Adsorbed layer on the stuffed honeycomb lattice, with V₁, V₁′, V₂, V₂′ and ε_A

The infinite stuffed honeycomb lattice consists of the integer points (x, y), of type A where x − y is divisible by 3 and B elsewhere, with metric R² = x² + xy + y². Each site has an occupation n = 0 or 1, and H = Σ V nᵢnⱼ, counting each pair once, with couplings labelled by symmetry class. A particle also costs ε_A on type A. The particles model adatoms on the top (A) and hollow (B) sites of a close-packed layer, ignoring any lower symmetry of the substrate.

class | R² | example | pairs per site
1 | 1 | (0,0) to (1,0), A–B | 2
1′ | 1 | (1,0) to (0,1), B–B | 1
2 | 3 | (2,0) to (0,1), B–B | 2
2′ | 3 | (0,0) to (1,1), A–A | 1

Bound the least energy per site E₀ at each coverage θ from 0 to 1/2, for (V₁, V₁′, V₂, V₂′, ε_A) = (12, 10, 4, 5, 3).

With spatial averages θ = ⟨n⟩ and P = ⟨nᵢnⱼ⟩, the energy per site is E = 2V₁P₁ + V₁′P₁′ + 2V₂P₂ + V₂′P₂′ + (1/3)ε_A θ_A. An inequality that holds in every state of a small cluster can be averaged over all the cluster's symmetry images. That makes it a linear constraint on these moments in any configuration, periodic or not. Below, a, b, c, … are the values on a cluster's sites, in order, and brackets give the classes of their pairs. Coexisting domains of two structures attain the chord between their points (θ, E). Kanamori's method proves a chord to be E₀ by writing E minus the chord as a sum of nonnegative terms. Overall θ = (θ_A + 2θ_B)/3.

For (12, 10, 4, 5, 3), E = θ_A + 24P₁ + 10P₁′ + 8P₂ + 5P₂′. A search of periodic cells suggests these structures, with moments (θ_A, θ_B, P₁, P₁′, P₂, P₂′):
I: the empty lattice; (0, 0, 0, 0, 0, 0); θ = 0, E = 0
II: particles only at (0,1), (2,1), with periods (2,2), (−2,4) (12-site 2×2 cell); (0, 1/4, 0, 0, 0, 0); θ = 1/6, E = 0
III: particles only at (0,0), (2,0), (0,2), with periods (2,2), (−2,4) (12-site 2×2 cell); (1/4, 1/4, 0, 0, 0, 0); θ = 1/4, E = 1/4
IV: particles only where 4x − y ≡ 0, 2, 8, 10, 11, 13, 19 mod 21 (21-site √7×√7 cell); (1/7, 3/7, 0, 1/7, 1/7, 0); θ = 1/3, E = 19/7
V: particles only at (0,0), (2,0), (3,1), (0,2), (1,3), with periods (2,2), (−2,4) (12-site 2×2 cell); (1/4, 1/2, 1/12, 1/6, 1/6, 0); θ = 5/12, E = 21/4
VI: particles only where x + y ≡ 0 mod 2 (6-site cell); (1/2, 1/2, 1/6, 1/6, 1/6, 1/6); θ = 1/2, E = 25/3

Chord I–II is exact, as E = θ_A + 24P₁ + 10P₁′ + 8P₂ + 5P₂′ ≥ 0.
On the centred triangle a (1,−1), b (1,0), c (2,0), d (0,1) [types BBBB; ab, bc, bd in class 1′; ac, ad, cd in 2], the integer N = a+b+c+d has ⟨N⟩ = 4θ_B and ⟨N²⟩ = 4θ_B + 6P₁′ + 6P₂, so (N−1)(N−2) ≥ 0 gives L₁ = 1 − 4θ_B + 3P₁′ + 3P₂ ≥ 0.
Chord II–III is exact, as E − (3θ − 1/2) = (1/2)L₁ + 24P₁ + (17/2)P₁′ + (13/2)P₂ + 5P₂′ ≥ 0.
On the rhombus a (0,0), b (1,0), c (0,1), d (1,1) [types ABBA; ab, ac, bd, cd in 1; bc in 1′; ad in 2′], N = a+b+c+d has ⟨N⟩ = 2θ_A + 2θ_B and ⟨N²⟩ = 2θ_A + 2θ_B + 8P₁ + 2P₁′ + 2P₂′, so (N−1)(N−2) ≥ 0 gives L₂ = 1 − 2θ_A − 2θ_B + 4P₁ + P₁′ + P₂′ ≥ 0.
On the centred triangle a (1,−1), b (−1,0), c (0,0), d (0,1) [types BBAB; ac, bc, cd in 1; ab, ad, bd in 2], N = a+b+c+d has ⟨N⟩ = θ_A + 3θ_B and ⟨N²⟩ = θ_A + 3θ_B + 6P₁ + 6P₂, so (N−1)(N−2) ≥ 0 gives L₃ = 1 − θ_A − 3θ_B + 3P₁ + 3P₂ ≥ 0.
On the rhombus a (0,0), b (1,0), c (−1,1), d (0,1) [types ABBB; ab, ac, ad in 1; bd, cd in 1′; bc in 2], N = a+b+c+d has ⟨N⟩ = θ_A + 3θ_B and ⟨N²⟩ = θ_A + 3θ_B + 6P₁ + 4P₁′ + 2P₂, so (N−1)(N−2) ≥ 0 gives L₄ = 1 − θ_A − 3θ_B + 3P₁ + 2P₁′ + P₂ ≥ 0.
Chord III–IV is exact, as E − ((207/7)θ − 50/7) = (12/7)L₂ + (9/7)L₃ + (29/7)L₄ + (6/7)P₁ + (23/7)P₂′ ≥ 0.
On the centred hexagon a (1,−1), b (2,−1), c (0,0), d (1,0), e (2,0), f (0,1), g (1,1) [types BAABBBA], add these lines, whose means follow the arrows:
  −(b + c + g) → −3θ_A
  −2(a + d + e + f) → −8θ_B
  ab + ac + bd + be + cd + cf + dg + eg + fg → 9P₁
  ad + de + df → 3P₁′
  ae + af + ef → 3P₂
Over 2⁷ states the least sum is −3, so L₅ = 3 − 3θ_A − 8θ_B + 9P₁ + 3P₁′ + 3P₂ ≥ 0.
Chord IV–V is exact, as E − ((213/7)θ − 52/7) = (12/7)L₂ + (8/7)L₃ + (26/7)L₄ + (2/7)L₅ + (23/7)P₂′ ≥ 0.
On the sites of L₁, N = a+b+c+d has ⟨N⟩ = 4θ_B and ⟨N²⟩ = 4θ_B + 6P₁′ + 6P₂, so (N−2)(N−3) ≥ 0 gives L₆ = 3 − 8θ_B + 3P₁′ + 3P₂ ≥ 0.
Chord V–VI is exact, as E − (37θ − 61/6) = (1/3)L₁ + 5L₂ + (13/12)L₃ + (1/4)L₄ + (7/6)L₆ ≥ 0.

So at chemical potential μ the ground state has θ = 1/6 for 0 < μ < 3, θ = 1/4 for 3 < μ < 207/7, θ = 1/3 for 207/7 < μ < 213/7 and θ = 5/12 for 213/7 < μ < 37. A linear program at fixed θ also bounds E₀, starting from the range that the one-site moments leave each term alone (Fréchet's inequalities). The table gives its bound at the θ of II, III, IV, V and VI as larger clusters are admitted, and the worst gap there, relative to the 47/12 by which VI beats a random arrangement with the same θ, which has E = 49/4.

θ | 1/6 | 1/4 | 1/3 | 5/12 | 1/2 | gap
each term alone (Fréchet) | 0 | 0 | 0 | 1/4 | 1/2 | 200%
plus L on ≤ 4 sites | 0 | 1/4 | 19/7 | 21/4 | 25/3 | 0
plus L on ≤ 7 sites | 0 | 1/4 | 19/7 | 21/4 | 25/3 | 0

The searches whose results were kept took 0.1 s, with candidate clusters and inequalities already listed.